Model of an ion on its first red and second blue sidebands: third level of a sector

A doublet (σz = ±1, σ₊ = σ₋† = |↑⟩⟨↓|) couples to an untruncated oscillator a. In units of a's quantum,
H = a†a + 2.5σz + 0.6(aσ₊ + a†σ₋) + 0.3(a†²σ₊ + a²σ₋).
Enclose the third-lowest eigenvalue E among the states that H connects to |0,↓⟩ (no quanta).

Bounds are rounded outwards (lower ones down, upper ones up). Gaps and percentage errors come from the printed numbers.

aσ₊ annihilates |0,↓⟩, and a†²σ₊ and a†σ₋ alternately generate |0,↓⟩, |2,↑⟩, |3,↓⟩, |5,↑⟩, |6,↓⟩, …. In this chain d(n) = ⟨n|H|n⟩ and β(n) = ⟨n−1|H|n⟩², counting sites from 0.
|3j,↓⟩: d(2j) = 3j − 2.5, β(2j) = 0.36(3j).
|3j+2,↑⟩: d(2j+1) = (3j+2) + 2.5 = 3j + 4.5, β(2j+1) = 0.09(3j+2)(3j+1).
Thus d = −2.5, 4.5, 0.5, 7.5, 3.5, 10.5, 6.5, 13.5, … and β = 0, 0.18, 1.08, 1.8, 2.16, 5.04, 3.24, 9.9, ….

For any weight q > 0, a link can lower the energy by at most qψ(n)² + (β/q)ψ(n−1)², by a completed square. So H ≥ diag R, with R(n) = d(n) − q(n) − β(n+1)/q(n+1) and q(0) = 0. For the tail, q(2j) = 0.32(3j) and q(2j+1) = 0.8(3j+2) give
R(2j) = 3j − 2.5 − 0.32(3j) − 0.1125(3j+1) = 1.7025j − 2.6125,
R(2j+1) = 3j + 4.5 − 0.8(3j+2) − 1.125 = 0.6j + 1.775.
Beyond site 9, R(n) ≥ R(11) = 4.775 ≥ x = 2.414, so there the pivots of H − x, eliminated inwards by p(n) = d(n) − x − β(n+1)/p(n+1), are at least q(n). From q(10) = 4.8, rounding down:
p(9): 14.086 − 5.4/4.8 → 12.961
p(8): 7.086 − 16.38/12.961 → 5.822
p(7): 11.086 − 4.32/5.822 → 10.343
p(6): 4.086 − 9.9/10.343 → 3.128
p(5): 8.086 − 3.24/3.128 → 7.05
p(4): 1.086 − 5.04/7.05 → 0.371
p(3): 5.086 − 2.16/0.371 → −0.737
p(2): −1.914 + 1.8/0.737 → 0.528
p(1): 2.086 − 1.08/0.528 → 0.04
p(0): −4.914 − 0.18/0.04 → −9.414
With two negative pivots, Sylvester's law of inertia allows at most two levels below x, so E ≥ 2.414.

Cutting the chain after site 9 can only raise each level (Ritz). At x = 2.416, rounding up:
p(9): 14.084 → 14.084
p(8): 7.084 − 16.38/14.084 → 5.921
p(7): 11.084 − 4.32/5.921 → 10.355
p(6): 4.084 − 9.9/10.355 → 3.128
p(5): 8.084 − 3.24/3.128 → 7.049
p(4): 1.084 − 5.04/7.049 → 0.37
p(3): 5.084 − 2.16/0.37 → −0.753
p(2): −1.916 + 1.8/0.753 → 0.475
p(1): 2.084 − 1.08/0.475 → −0.189
p(0): −4.916 + 0.18/0.189 → −3.963
Three are negative, so E < 2.416.

Likewise, with more digits and enough sites to converge, for levels 1 to 4:
level | uncoupled | lower | upper
1 | −2.5 | −2.5271 | −2.5270
2 | 0.5 | −0.0017 | −0.0016
3 | 3.5 | 2.4144 | 2.4145
4 | 4.5 | 4.7289 | 4.7290
Levels 3 and 4 stay at least 2.31 apart.

Levels 2 to 4 have the mean spacing D ≈ 2.37. Each row is a separate certificate, whose pivots keep more digits than the worked ones.
last site kept | lower (pivots) | upper (chain cut there) | gap/D | time
2 | 0.79 (tail) | 4.78 | 1.7 | 6 ms
3 | 0.79 (tail) | 4.75 | 1.7 | 3 ms
5 | 2.406 | 2.493 | 0.037 | 3 ms
7 | 2.4134 | 2.4163 | 0.0012 | 4 ms
10 | 2.4144973 | 2.4145007 | 1.4e-6 | 5 ms
12 | 2.414498035 | 2.414498054 | 8.0e-9 | 4 ms
(tail): set by the least R further out.

The uncertified eigenvector's largest weights are 81.5% on |6,↓⟩, 8.3% on |8,↑⟩ and 5.2% on |5,↑⟩, with ⟨a†a⟩ ≈ 6.15 and ⟨σz⟩ ≈ −0.718. Second-order perturbation theory about site 4 gives 3.5 − 2.16/4 − 5.04/7 ≈ 2.240, which is too low by 7.4% of D.